A ground-state bootstrap for a spin-½ chain with XZ, ZX, YY and X terms

Each site n ∈ ℤ has a spin ½, with Pauli matrices Xₙ, Yₙ, Zₙ, and

H = Σₙ [XₙZₙ₊₁ + ZₙXₙ₊₁ − 0.5 (YₙYₙ₊₁ + Xₙ)].

Without a trial state, bound ⟨ZₙXₙ₊₁⟩ and the energy per site, e, in every translation-invariant ground state.

Bounds are rounded outwards (lower ones down, upper ones up). Widths and percentages come from the printed bounds.

A ground state is stationary and no local operator A can lower its energy, so ⟨[H, A]⟩ = 0 and ⟨A†[H, A]⟩ ≥ 0. Here

[H, Xₙ] = 2i(Xₙ₋₁Yₙ + 0.5Yₙ₋₁Zₙ + YₙXₙ₊₁ + 0.5ZₙYₙ₊₁),
[H, Yₙ] = 2i(−0.5Zₙ − Xₙ₋₁Xₙ + Zₙ₋₁Zₙ − XₙXₙ₊₁ + ZₙZₙ₊₁),
[H, Zₙ] = 2i(0.5Yₙ − 0.5Yₙ₋₁Xₙ − Zₙ₋₁Yₙ − 0.5XₙYₙ₊₁ − YₙZₙ₊₁).

A semidefinite program over locally translation-invariant density matrices on three spins gives only ⟨ZₙXₙ₊₁⟩ ≥ −0.708. Each line adds one equation, or the real part of one inequality, rescaled and with its strings translated to the origin. It was picked for its gain and brevity, from up to 12 violated ones tried at that step. Its value at the previous optimum and the program's new bound follow.
- A = Z₁ − X₂ + iX₁Y₂: ⟨X₁ − 6X₁Z₂ + 5Y₁Y₂ − 2X₁X₃ − Y₁Y₃⟩ ≥ 3 (was 0.00), and still ⟨ZₙXₙ₊₁⟩ ≥ −0.708.
- A = Y₁X₂: ⟨2X₁ − Z₁ + Z₁X₂ + 2X₁X₂X₃ − 2Y₁Y₂X₃ − Y₁Z₂Y₃ − 2Z₁Z₂X₃⟩ = 0 (was −0.70), and now ⟨ZₙXₙ₊₁⟩ ≥ −0.705.
- A = X₁Y₂: ⟨2X₁ − Z₁ + X₁Z₂ + 2X₁X₂X₃ − 2X₁Y₂Y₃ − 2X₁Z₂Z₃ − Y₁Z₂Y₃⟩ = 0 (was 1.44), and now ⟨ZₙXₙ₊₁⟩ ≥ −0.699.
- A = Y₁Z₂: ⟨X₁ − 2Z₁ − Y₁Y₂ + Z₁Z₂ + 2X₁X₂Z₃ + Y₁X₂Y₃ + 2Y₁Y₂Z₃ − 2Z₁Z₂Z₃⟩ = 0 (was −1.30), and now ⟨ZₙXₙ₊₁⟩ ≥ −0.692.

Starting afresh from ⟨ZₙXₙ₊₁⟩ ≤ 0.708:
- A = X₁ − Z₂ − 2iY₁X₂: ⟨5X₁ + 16Y₁Y₂ − 30Z₁X₂ − 8X₁X₃ − 4Y₁Y₃⟩ ≥ 12 (was −21.21), and now ⟨ZₙXₙ₊₁⟩ ≤ 0.072.
- A = 2Y₁ + iX₁X₂ − iZ₁Z₂: ⟨3X₁ + 2Z₁ − 14X₁Z₂ − 6Y₁Y₂ − 14Z₁X₂ − 4X₁X₃ + 2Y₁Y₃ − 4Z₁Z₃⟩ ≥ 8 (was −5.08), and now ⟨ZₙXₙ₊₁⟩ ≤ −0.020.
- A = Y₁X₂ − 2iY₁Y₂ + 2iZ₁X₂: ⟨5X₁ − 14X₁Z₂ + 10Y₁Y₂ − 38Z₁X₂ + 16X₁X₃ + 16Z₁Z₃ − 4X₁Y₂Y₃ + 8X₁Z₂X₃ − 8X₁Z₂Z₃ − 8Z₁X₂Z₃⟩ ≥ 4 (was −13.63), and now ⟨ZₙXₙ₊₁⟩ ≤ −0.047.
- A = 2X₁ − iY₁X₂ − iZ₁Y₂: ⟨3X₁ − 2Z₁ + 16Y₁Y₂ − 22Z₁X₂ − 4X₁X₃ − 4Y₁Y₃ + 4Z₁Z₃⟩ ≥ 12 (was 7.95), and now ⟨ZₙXₙ₊₁⟩ ≤ −0.140.

Starting afresh from e ≤ 1.456:
- A = Y₁ − iZ₁Z₂: ⟨3X₁ + 2Z₁ − 8X₁Z₂ − 2Y₁Y₂ − 8Z₁X₂ − 4Z₁Z₃⟩ ≥ 4 (was −16.19), and now e ≤ 0.413.
- A = 2X₂ − iX₁Y₂ − iY₁Z₂: ⟨3X₁ − 2Z₁ − 22X₁Z₂ + 16Y₁Y₂ − 4X₁X₃ − 4Y₁Y₃ + 4Z₁Z₃⟩ ≥ 12 (was −21.63), and now e ≤ 0.029.
- A = Z₂ + iY₁X₂ + iZ₁Y₂: ⟨2X₁ + 5Y₁Y₂ − 8Z₁X₂ + 2X₁X₃ − Y₁Y₃⟩ ≥ 3 (was −6.25), and now e ≤ −0.541.

The state may be averaged over complex conjugation and over the Pauli strings that commute with H, which settles many equations. With the remaining ones that fit the window (for single strings A within it), and the inequalities of all A on k adjacent spins, the bounds are as follows. Widths are those of e, relative to the estimate |e| ≈ 1.73482 from the trial state below.

spins | k | equations | ⟨ZₙXₙ₊₁⟩ | e | width / |e| | time
3 | 2 | 5 | −0.691 to −0.337 | −1.810 to −0.892 | 53% | 0.06 s
4 | 3 | 22 | −0.671 to −0.541 | −1.802 to −1.251 | 32% | 0.6 s
5 | 3 | 92 | −0.633 to −0.603 | −1.7449 to −1.559 | 11% | 2 s
6 | 3 | 376 | −0.632 to −0.610 | −1.7449 to −1.611 | 7.7% | 29 s

A matrix-product state of bond dimension 32 has ⟨ZₙXₙ₊₁⟩ = −0.6211 and proves e ≤ −1.73482. On five spins:

conditions | ⟨ZₙXₙ₊₁⟩
equations only | −0.633 to 0.612
equations, k = 1 | −0.633 to 0.378
equations, k = 2 | −0.633 to −0.410
equations, k = 3 | −0.633 to −0.603
e ≤ −1.73482 only | −0.648 to −0.611
equations, k = 3, e ≤ −1.73482 | −0.633 to −0.618

The interval from commutators, of width 0.030, is 1.2 times narrower than the one from the trial energy, of width 0.037. On five spins positivity alone gives e ≥ −1.7454, and commutators raise that to −1.7449, closing about 5% of its gap to −1.73482. Without a trial state, the best bounds are −0.632 ≤ ⟨ZₙXₙ₊₁⟩ ≤ −0.610 and −1.7449 ≤ e ≤ −1.611. They come from the first table's row for six spins. The programs' certificates are not printed.